Anisotropic two-photon Rabi model with a Kerr term: which of two sectors lies lower

A doublet (σz = ±1, σ₊ = σ₋† = |↑⟩⟨↓|) couples to an untruncated oscillator a. In units of a's quantum,
H = a†a + 0.5σz + 0.1a†²a² + 0.4(a²σ₊ + a†²σ₋) + 0.6(a†²σ₊ + a²σ₋).
E₁ is the lowest energy among the states that H connects to |0,↑⟩ (no quanta), and E₂ the same for |1,↓⟩. Enclose E₂ − E₁.

Bounds are rounded outwards (lower ones down, upper ones up), and pivots are rounded down. Gaps come from the printed numbers.

First sector. a²σ₋ annihilates |0,↑⟩, and a†²σ₋ and a†²σ₊ alternately generate |0,↑⟩, |2,↓⟩, |4,↑⟩, |6,↓⟩, |8,↑⟩, …. In this chain d(n) = ⟨n|H|n⟩ and β(n) = ⟨n−1|H|n⟩², counting sites from 0.
|4j,↑⟩: d(2j) = 4j + 0.5 + 0.1(4j)(4j−1) = 1.6j² + 3.6j + 0.5, β(2j) = 0.36(4j)(4j−1).
|4j+2,↓⟩: d(2j+1) = (4j+2) − 0.5 + 0.1(4j+2)(4j+1) = 1.6j² + 5.2j + 1.7, β(2j+1) = 0.16(4j+2)(4j+1).
Thus d = 0.5, 1.7, 5.7, 8.5, 14.1, 18.5, 25.7, 31.7, … and β = 0, 0.32, 4.32, 4.8, 20.16, 14.4, 47.52, 29.12, ….

Second sector. a²σ₊ annihilates |1,↓⟩, and a†²σ₊ and a†²σ₋ alternately generate |1,↓⟩, |3,↑⟩, |5,↓⟩, |7,↑⟩, |9,↓⟩, ….
|4j+1,↓⟩: d(2j) = (4j+1) − 0.5 + 0.1(4j+1)(4j) = 1.6j² + 4.4j + 0.5, β(2j) = 0.16(4j+1)(4j).
|4j+3,↑⟩: d(2j+1) = (4j+3) + 0.5 + 0.1(4j+3)(4j+2) = 1.6j² + 6j + 4.1, β(2j+1) = 0.36(4j+3)(4j+2).
Thus d = 0.5, 4.1, 6.5, 11.7, 15.7, 22.5, 28.1, 36.5, … and β = 0, 2.16, 3.2, 15.12, 11.52, 39.6, 24.96, 75.6, ….

In the second sector, ψ = (50, −20, 7, −2) has Σψ² = 2953 and Σdψ² = 1250 + 1640 + 318.5 + 46.8 = 3255.3, and the links subtract 2(1000√2.16 + 140√3.2 + 14√15.12) ≥ 3549.1, so ⟨H⟩ ≤ (3255.3 − 3549.1)/2953 ≤ −0.099. For any weight q > 0, a link can lower the energy by at most qψ(n)² + (β/q)ψ(n−1)², by a completed square. So H ≥ diag R, with R(n) = d(n) − q(n) − β(n+1)/q(n+1) and q(0) = 0. In the first sector, q(2j) = 1.5(4j) and q(2j+1) = 4j+2 give
R(2j) = 1.6j² + 3.6j + 0.5 − 1.5(4j) − 0.16(4j+1) = 1.6j² − 3.04j + 0.34,
R(2j+1) = 1.6j² + 5.2j + 1.7 − (4j+2) − 0.24(4j+3) = 1.6j² + 0.24j − 1.02.
Beyond site 4, R(n) ≥ R(6) = 5.62 ≥ x = 0.072, so there the pivots of H − x, eliminated inwards by p(n) = d(n) − x − β(n+1)/p(n+1), are at least q(n). From q(5) = 10, rounding down:
p(4): 14.028 − 14.4/10 → 12.588
p(3): 8.428 − 20.16/12.588 → 6.826
p(2): 5.628 − 4.8/6.826 → 4.924
p(1): 1.628 − 4.32/4.924 → 0.75
p(0): 0.428 − 0.32/0.75 → 0.001
All are positive, so E₁ ≥ 0.072 > −0.099 ≥ E₂.

Conversely, for E₁, ψ = (50, −38, 16, −5, 2) has Σψ² = 4229 and Σdψ² = 1250 + 2454.8 + 1459.2 + 212.5 + 56.4 = 5432.9, and the links subtract 2(1900√0.32 + 608√4.32 + 80√4.8 + 10√20.16) ≥ 5117.3, so ⟨H⟩ ≤ (5432.9 − 5117.3)/4229 ≤ 0.075. For E₂, q(2j) = 1.25(4j+1) and q(2j+1) = 1.25(4j+3) give, for n ≥ 1,
R(2j) = 1.6j² + 4.4j + 0.5 − 1.25(4j+1) − 0.288(4j+2) = 1.6j² − 1.752j − 1.326,
R(2j+1) = 1.6j² + 6j + 4.1 − 1.25(4j+3) − 0.128(4j+4) = 1.6j² + 0.488j − 0.162.
Beyond site 3, R(n) ≥ R(4) = 1.57 ≥ x = −0.104, and from q(4) = 11.25:
p(3): 11.804 − 11.52/11.25 → 10.78
p(2): 6.604 − 15.12/10.78 → 5.201
p(1): 4.204 − 3.2/5.201 → 3.588
p(0): 0.604 − 2.16/3.588 → 0.001
Hence 0.171 ≤ E₁ − E₂ ≤ 0.075 + 0.104 = 0.179.

With more digits, and the two gaps' sum relative to the splitting of about 0.175:
last site kept | E₁ | E₂ | both gaps/splitting | decided | time
1 | [−1.10, 0.28] | [−1.48, −0.02] | 16 | no | 7 ms
2 | [0.067, 0.109] | [−0.109, −0.084] | 0.38 | yes | 5 ms
3 | [0.0725, 0.0809] | [−0.1023, −0.1002] | 0.060 | yes | 7 ms
4 | [0.07306, 0.07407] | [−0.10194, −0.10159] | 0.0078 | yes | 7 ms
6 | [0.0734896, 0.0734959] | [−0.1017926, −0.1017909] | 4.6e-5 | yes | 9 ms
So −0.1752885 ≤ E₂ − E₁ ≤ −0.1752805 from the last row, against 0 without the coupling. The last row's upper states have ⟨a†a⟩ ≈ 0.959 and ⟨σz⟩ ≈ 0.311, against ⟨a†a⟩ ≈ 1.36 and ⟨σz⟩ ≈ −0.714 (uncertified).

With the couplings scaled by λ:
λ | E₂ − E₁
0.25 | [−0.0203, −0.0202]
0.5 | [−0.0744, −0.0743]
0.75 | [−0.140, −0.139]
1 | [−0.176, −0.175]
1.25 | [−0.150, −0.149]
1.5 | [−0.0729, −0.0728]
2 | [0.0250, 0.0251]
Both levels are continuous in λ, so they cross between λ = 1.5 and 2.